Choosing moments to bound the energy of an acyclic C₁₄H₁₆ hydrocarbon in the Pariser–Parr–Pople model

The molecule is C₁₄H₁₆, with the SMILES C=CC=CC(C=CC=C)=CC(=C)C=C. Its 14 carbons, numbered in that order, have one π orbital each, and the 13 bonds are 1–2–…–9, 10–11–12, 13–14, 5–10 and 11–13. The Hamiltonian is H = −Σ tᵢⱼhᵢⱼ + U Σ nᵢ↑nᵢ↓ + Σ Vᵢⱼ(nᵢ − 1)(nⱼ − 1), where hᵢⱼ = Σσ (c†ᵢσ cⱼσ + h.c.) hops along a bond. The hopping tᵢⱼ is 2.2 eV on 2–3, 4–5, 5–6, 7–8, 10–11 and 11–13, and 2.6 eV on the other bonds, with U = 11.13 eV. The geometry is idealized as flat, with bonds of 1.4 Å and 120° angles; 1–2–3–4, 2–3–4–5, 3–4–5–6, 10–5–6–7, 4–5–10–11, 5–6–7–8, 6–7–8–9, 5–10–11–13 and 10–11–13–14 are trans. The last sum has each pair of atoms once. At r Å apart, Vᵢⱼ is the Mataga–Nishimoto form U/(1 + Ur/14.4) rounded to 0.01 eV, which at the shortest distances gives 5.35 eV at 1.40 Å, 3.87 eV at 2.425 Å and 3.52 eV at 2.80 Å.

E₀ is the lowest energy of this finite lattice model with 14 π electrons. Which of 10 families of constraints raise a lower bound on it most?

Bounds are rounded outwards (lower ones down, upper ones up). Unless stated otherwise, gaps and percentages come from the printed numbers.

The Hückel levels are ±5.087, ±4.212, ±3.923, ±3.109, ±1.975, ±1.723 and ±0.903 eV, so 14 free electrons close a shell below a gap of 1.806 eV, at a total of −41.86 eV. With the interaction, the best determinant found, which breaks spin symmetry with |n↑ − n↓| up to 0.67, gives E₀ ≤ −21.843 eV, and a matrix-product state of bond dimension 200 gives E₀ ≤ −25.413 eV. Their difference, 3.570 eV, serves as the correlation energy.

A ground state makes the matrix ⟨A†B⟩ positive semidefinite for A, B in any list of operators, and has ⟨A†(Σnᵢ − 14)⟩ = 0, so the least ⟨H⟩ under these conditions is a lower bound. The first list has 1, cᵢσ, nᵢ, nᵢ↑nᵢ↓, cᵢ↑cᵢ↓, the spins Sᵢ and their adjoints. Averaging over spin rotations and particle–hole conjugation leaves 427 unknown moments, and the bound is −41.865 eV, which up to rounding is no better than dropping the interaction. No state has the optimal moments found. They make atom 13 empty, single and double with probabilities p₀ = 0.000, p₁ = 1.000 and p₂ = 0.000, for which Cauchy–Schwarz limits √(⟨h₁₁,₁₃⟩² + ⟨h₁₃,₁₄⟩²) to √(8p₁)(√p₀ + √p₂) = 0.00, yet they have √(0.715² + 1.864²) = 2.00.

At atom 5 the equations of motion are
  [c₅↑, H] = −2.2c₄↑ − 2.2c₆↑ − 2.6c₁₀↑ + 11.13n₅↓c₅↑ + φc₅↑,
  [n₅↓c₅↑, H] = 11.13n₅↓c₅↑ + φn₅↓c₅↑ − 2.2(n₅↓c₄↑ − S⁻₅c₄↓ + c†₄↓c₅↑c₅↓) − 2.2(n₅↓c₆↑ − S⁻₅c₆↓ + c†₆↓c₅↑c₅↓) − 2.6(n₅↓c₁₀↑ − S⁻₅c₁₀↓ + c†₁₀↓c₅↑c₅↓),
where φ = 5.35(n₄ − 1) + 5.35(n₆ − 1) + 5.35(n₁₀ − 1) + 3.87(n₃ − 1) + … is the potential of the other atoms.
They suggest some of these 10 candidates, each taken together with adjoints, spin-rotated images and i ↔ j:
- Hubbard operators: nᵢ↓cᵢ↑ on the 14 atoms
- bond hops: c†ᵢσ cⱼσ′ on the 13 bonds
- bond pairs: cᵢσ cⱼσ′ on the 13 bonds
- spin-dressed electrons: Sᶻᵢcⱼ↑ + S⁻ᵢcⱼ↓ on the 13 bonds
- pair-dressed holes: c†ⱼ↓cᵢ↑cᵢ↓ on the 13 bonds
- exchange operators: Sᵢ·Sⱼ on the 13 bonds
- spin twists: Sᵢ×Sⱼ on the 13 bonds
- distant hops: c†ᵢσ cₖσ′ on the 14 pairs i, k two bonds apart
- distant pairs: cᵢσ cₖσ′ on the 14 pairs i, k two bonds apart
- two-site density matrices: ρ ⪰ 0 on the 13 bonds

Each round tries every candidate left. The table gives the share of the remaining gap that it closes, and the best is kept. A row ends when its family is kept. We stop after six rounds. Figures for sets whose bounds aren't printed use unrounded values.

candidate | round 1 | round 2 | round 3 | round 4 | round 5 | round 6
Hubbard operators | 80% | 3% | 8% | 34%
bond hops | 92%
bond pairs | 53% | 7% | 12% | 31% | 19% | 3%
spin-dressed electrons | 0% | 17% | 14%
pair-dressed holes | 54% | 1% | 5% | 32% | 25%
exchange operators | 0% | 0% | 0% | 1% | 1% | 0.1%
spin twists | 0% | 0% | 3% | 2% | 6% | 3%
distant hops | 0% | 21%
distant pairs | 0% | 0% | 0.1% | <0.1% | 0% | <0.1%
two-site density matrices | 41% | 3% | 6% | 14% | 7% | 1%

round | added | moments | largest block | seconds for the kept set | E₀ ≥ | gap/correlation energy
1 | bond hops | 881 | 28 | 0.7 | −26.738 | 37%
2 | distant hops | 1521 | 42 | 3.3 | −26.458 | 29%
3 | spin-dressed electrons | 1790 | 42 | 3.5 | −26.312 | 25%
4 | Hubbard operators | 2038 | 54 | 6.8 | −26.003 | 17%
5 | pair-dressed holes | 2734 | 80 | 9.2 | −25.855 | 12%
6 | spin twists | 2940 | 80 | 15 | −25.841 | 12%

The Hubbard operators work together with the spin-dressed electrons: they raise the bound by 0.083 eV in round 3, but by 0.309 eV in round 4. Once the bond hops are in, the gain from Hubbard operators falls from 13.080 eV to 0.046 eV. Leaving one family out of the final set multiplies its gap by 5.8 (bond hops), 1.15 (distant hops), 1.63 (spin-dressed electrons), 1.34 (Hubbard operators), 1.30 (pair-dressed holes) and 1.03 (spin twists).

Here are some uncertified moments of the optima found, beside the trial state's. Some spin correlations are left out.

moment | round 1 | round 2 | round 6 | trial state
⟨n₁↑n₁↓⟩ | 0.121 | 0.123 | 0.125 | 0.128
⟨n₂↑n₂↓⟩ | 0.138 | 0.137 | 0.145 | 0.147
⟨n₃↑n₃↓⟩ | 0.134 | 0.128 | 0.143 | 0.148
⟨n₄↑n₄↓⟩ | 0.136 | 0.132 | 0.144 | 0.148
⟨n₅↑n₅↓⟩ | 0.145 | 0.145 | 0.160 | 0.164
⟨h₁₂⟩ | 1.562 | 1.576 | 1.604 | 1.645
⟨h₂₃⟩ | 0.812 | 0.772 | 0.725 | 0.655
⟨h₃₄⟩ | 1.448 | 1.459 | 1.508 | 1.559
⟨h₄₅⟩ | 0.862 | 0.817 | 0.745 | 0.654
⟨h₅₆⟩ | 0.863 | 0.816 | 0.744 | 0.652
⟨S₁·S₂⟩ | – | – | −0.477 | −0.495
⟨S₂·S₃⟩ | – | – | −0.124 | −0.092
⟨S₃·S₄⟩ | – | – | −0.425 | −0.441
⟨S₄·S₅⟩ | – | – | −0.127 | −0.087

The mean occupations per one-electron orbital, each rounded on its own, are:

level | round 1 | round 2 | round 6 | trial state
−5.087 | 1.956 | 1.837 | 1.940 | 1.935
−4.212 | 1.935 | 1.931 | 1.920 | 1.915
−3.923 | 1.920 | 1.931 | 1.913 | 1.911
−3.109 | 1.905 | 1.917 | 1.888 | 1.879
−1.975 | 1.851 | 1.879 | 1.839 | 1.840
−1.723 | 1.829 | 1.921 | 1.824 | 1.830
−0.903 | 1.726 | 1.801 | 1.721 | 1.752
0.903 | 0.274 | 0.199 | 0.279 | 0.248
1.723 | 0.171 | 0.079 | 0.176 | 0.170
1.975 | 0.149 | 0.121 | 0.161 | 0.160
3.109 | 0.095 | 0.083 | 0.112 | 0.121
3.923 | 0.080 | 0.069 | 0.087 | 0.089
4.212 | 0.065 | 0.069 | 0.080 | 0.085
5.087 | 0.044 | 0.163 | 0.060 | 0.065

With the multipliers checked in interval arithmetic, the families kept give −25.841 ≤ E₀ ≤ −25.413 eV.